The equation of state of the t–J model on the chain

Spin-½ electrons move on an infinite one-dimensional lattice, and the operators c are projected so that no site is doubly occupied. The bonds are j–(j+1). Each site has two bonds.

  H = Σ_bonds [−t T_ij + J(S_i·S_j − (1/4) n_i n_j)],

with T_ij = Σ_σ (c†_iσ c_jσ + h.c.), n_i = n_i↑ + n_i↓ and S_i the spin at i. Here t = 1 and J = 0.3. Let e(n) be the ground-state energy per site at n electrons per site. What do bounds on it prove about the chemical potential, the charge gap at n = 1/2 and phase separation?

Bounds are rounded outwards (lower ones down, upper ones up), the lines' intercepts down and trial values Φ up; a tiny safety margin can shift even round values. Percentages come from the printed numbers.

Lower bounds come from Anderson's argument. In a symmetry-averaged state equivalent terms have equal means, so one cell of H − μ Σ n_i has the same mean as any cluster operator h with the same total coefficient for each type of term. That mean is at least the lowest level of h over all particle numbers. The coefficients are optimized on the sites 0 1 2 3 4, and then on 0 1 2 3 4 5 6 7 8 9, there with T_ij and S_i·S_j allowed on further pairs, in 10 s a point. Upper bounds are from matrix-product states of bond dimension up to 56. The gap between the two is given relative to the energy that the upper bound gains over uncorrelated sites, filled at random.

At n = 1/2, with sites numbered from 1 as listed, the coefficients on five sites, at μ = −0.21, round to
  h = −0.34(T_12 + T_45)/2 − 0.66(T_23 + T_34)/2 + 0.17(S_1·S_2 + S_4·S_5)/2 + 0.13(S_2·S_3 + S_3·S_4)/2 − 0.075(n_2 n_3 + n_3 n_4)/2 + 0.03(n_1 + n_5)/2 + 0.11(n_2 + n_4)/2 + 0.07 n_3.
With 0, 1, 2, … electrons the lowest levels are about 0.00, −0.44, −0.596, −0.598, −0.47, −0.01. The proved minimum gives e ≥ −0.5977 − 0.21 × 0.5 = −0.7027. A separate certificate, not shown, has less rounded coefficients, and its own minimum over all particle numbers gives −0.7019.

The table's other lower bounds, including all those on 10 sites, come from separate certificates that are not shown. Unless stated otherwise, what follows uses the better lower bound in each row. Each certificate holds at every density, as a line of slope μ below e(n).
n | lower bound, 5 sites | lower bound, 10 sites | upper bound | uncorrelated sites | gap | the better bound's line
1/5 | −0.4001 | −0.3817 | −0.3753 | −0.0030 | 1.7% | −0.0353 − 1.732n
1/4 | −0.4742 | −0.4587 | −0.4528 | −0.0047 | 1.3% | −0.0895 − 1.477n
1/3 | −0.5863 | −0.5670 | −0.5591 | −0.0083 | 1.4% | −0.2064 − 1.082n
1/2 | −0.7019 | −0.6799 | −0.6688 | −0.0188 | 1.7% | −0.5884 − 0.183n
2/3 | −0.6602 | −0.6385 | −0.6293 | −0.0333 | 1.5% | −1.0759 + 0.656n
3/4 | −0.5870 | −0.5655 | −0.5578 | −0.0422 | 1.5% | −1.3553 + 1.053n
4/5 | −0.5358 | −0.5095 | −0.5010 | −0.0480 | 1.9% | −1.4759 + 1.208n
Exactly, e(0) = 0.

Since e is convex, its slopes on either side of n lie between those of any chords to a lower and a higher density. The best chords give:
  n = 1/5: μ ≥ (−0.3817 − 0)/0.2 ≥ −1.91 and μ ≤ (−0.4528 + 0.3817)/0.05 ≤ −1.42
  n = 1/4: μ ≥ (−0.4587 + 0.3753)/0.05 ≥ −1.67 and μ ≤ (−0.5591 + 0.4587)/(1/12) ≤ −1.20
  n = 1/3: μ ≥ (−0.5670 + 0.4528)/(1/12) ≥ −1.38 and μ ≤ (−0.6688 + 0.5670)/(1/6) ≤ −0.61
  n = 1/2: μ ≥ (−0.6799 + 0.5591)/(1/6) ≥ −0.73 and μ ≤ (−0.6293 + 0.6799)/(1/6) ≤ 0.31
  n = 2/3: μ ≥ (−0.6385 + 0.6688)/(1/6) ≥ 0.18 and μ ≤ (−0.5578 + 0.6385)/(1/12) ≤ 0.97
  n = 3/4: μ ≥ (−0.5655 + 0.6293)/(1/12) ≥ 0.76 and μ ≤ (−0.5010 + 0.5655)/0.05 ≤ 1.29
  n = 4/5: μ ≥ (−0.5095 + 0.5578)/0.05 ≥ 0.96
The charge gap at n = 1/2, the jump of the slope, is at most 0.31 + 0.73 = 1.04. Chords cannot show that it is positive.

If two densities coexist, e is linear between them. That rules out these pairs, and any that enclose them:
  0 and 1/4: mixed with weights 1/5 and 4/5, they have energy at least −0.3670, but e(1/5) ≤ −0.3753;
  1/5 and 1/3: mixed with weights 5/8 and 3/8, they have energy at least −0.4512, but e(1/4) ≤ −0.4528;
  1/4 and 1/2: mixed with weights 2/3 and 1/3, they have energy at least −0.5325, but e(1/3) ≤ −0.5591;
  1/3 and 2/3: mixed with weights 1/2 and 1/2, they have energy at least −0.6028, but e(1/2) ≤ −0.6688;
  1/2 and 3/4: mixed with weights 1/3 and 2/3, they have energy at least −0.6037, but e(2/3) ≤ −0.6293.

At a given μ the density minimizes e − μn. A line a + sn and a trial value Φ of e − μn then require a + (s − μ)n ≤ Φ.
  At μ = −1.1 the state with n = 1/3 reaches −0.1924, so n ≥ (−0.1924 + 0.0895)/(−1.477 + 1.1) ≥ 0.27 and n ≤ (−0.1924 + 0.5884)/(−0.183 + 1.1) ≤ 0.44.
  At μ = −0.6 the state with n = 1/2 reaches −0.3688, so n ≥ (−0.3688 + 0.2064)/(−1.082 + 0.6) ≥ 0.33 and n ≤ (−0.3688 + 0.5884)/(−0.183 + 0.6) ≤ 0.53.
  At μ = 0 the state with n = 1/2 reaches −0.6688, so n ≥ (−0.6688 + 0.5884)/(−0.183) ≥ 0.43 and n ≤ (−0.6688 + 1.0759)/0.656 ≤ 0.63.
  At μ = 0.6 the state with n = 2/3 reaches −1.0293, so n ≥ (−1.0293 + 0.5884)/(−0.183 − 0.6) ≥ 0.56 and n ≤ (−1.0293 + 1.3553)/(1.053 − 0.6) ≤ 0.72.